An electron in an orthorhombic nanocrystal with 10 facets

In nm, the crystal is cut out by x ≤ 3, y ≤ 4, z ≤ 3 and y + z ≤ 5, with their images under all sign changes. Bound the lowest eigenvalue λ of the continuum −∇² with hard walls, and the confinement energy 38.1λ/m meV for an effective mass of m = 0.067 electron masses.

Bounds are rounded outwards (lower ones down, upper ones up). Gaps, percentages and energies in meV come from the printed bounds.

facet | copies | corners | area | distance from (0, 0, 0) | copies×area/distance
x = 3 | 2 | (3, −4, −1), (3, −2, −3), (3, 2, −3), (3, 4, −1), (3, 4, 1), (3, 2, 3), (3, −2, 3), (3, −4, 1) | 40 | 3 | 80/3
y = 4 | 2 | (−3, 4, −1), (−3, 4, 1), (3, 4, 1), (3, 4, −1) | 12 | 4 | 6
z = 3 | 2 | (−3, −2, 3), (3, −2, 3), (3, 2, 3), (−3, 2, 3) | 24 | 3 | 16
y + z = 5 | 4 | (−3, 4, 1), (−3, 2, 3), (3, 2, 3), (3, 4, 1) | 12√2 | 5√2/2 | 96/5

The volume is 80 + 32 + 48 + 80 = 240, and a ball of that volume has a lower level (Faber–Krahn), so λ ≥ 0.6640. A trial state that is constant on scaled copies of the surface gives λ ≤ π²Σ(area/distance)/(3×volume) ≈ π²×67.867/(3×240.00), at most 0.9304.

The section at height z or −z has the area S = 48 for 0 ≤ z ≤ 1 and 60 − 12z for 1 ≤ z ≤ 3. By Faber–Krahn in the plane it costs at least V = (2.4048255…)²π/S, so the lowest level of −f″ + Vf is a lower bound. With each slab's least V, integrate −f″ + Vf = 0.671f downwards from f(3) = 0:

down to z | largest S | V ≥ | −f′/f
2.8 | 26.40 | 0.688 | 5.00
2.6 | 28.80 | 0.630 | 2.50
2.4 | 31.20 | 0.582 | 1.65
2.2 | 33.60 | 0.540 | 1.22
2 | 36.00 | 0.504 | 0.954
1.8 | 38.40 | 0.473 | 0.768
1.6 | 40.80 | 0.445 | 0.626
1.4 | 43.20 | 0.420 | 0.511
1.2 | 45.60 | 0.398 | 0.414
1 | 48.00 | 0.378 | 0.328
0.8 | 48.00 | 0.378 | 0.253
0.6 | 48.00 | 0.378 | 0.184
0.4 | 48.00 | 0.378 | 0.121
0.2 | 48.00 | 0.378 | 0.061
0 | 48.00 | 0.378 | 0.0019

With no node and f still growing at the middle, λ ≥ 0.671. Among states even under x → −x, y → −y and z → −z, Liu's Crouzeix–Raviart bound (9435 faces) puts the first two levels above 0.711 and 1.88. Given the second, Lehmann–Goerisch turns each Ritz upper bound into a lower one, here with polynomials on 65 tetrahedra:

degree | functions | lower | upper | gap/upper | time
2 | 89 | 0.744 | 0.756 | 1.6% | 20 ms
3 | 296 | 0.74826 | 0.74875 | 0.065% | 40 ms
4 | 698 | 0.748438 | 0.748517 | 0.011% | 90 ms
6 | 2347 | 0.748471 | 0.748483 | 0.0016% | 0.5 s

With 0.748471 ≤ λ ≤ 0.748483, the energy is 425.623 to 425.630 meV, of which Faber–Krahn proves 89% and the slices 90%. The lowest level that is odd under x → −x lies in [1.57077, 1.57104], by the same method, so it is 467.59 to 467.76 meV higher. The lowest level that is odd under y → −y lies in [1.31683, 1.31711], by the same method, so it is 323.19 to 323.37 meV higher. The lowest level that is odd under z → −z lies in [1.63466, 1.63505], by the same method, so it is 503.93 to 504.16 meV higher.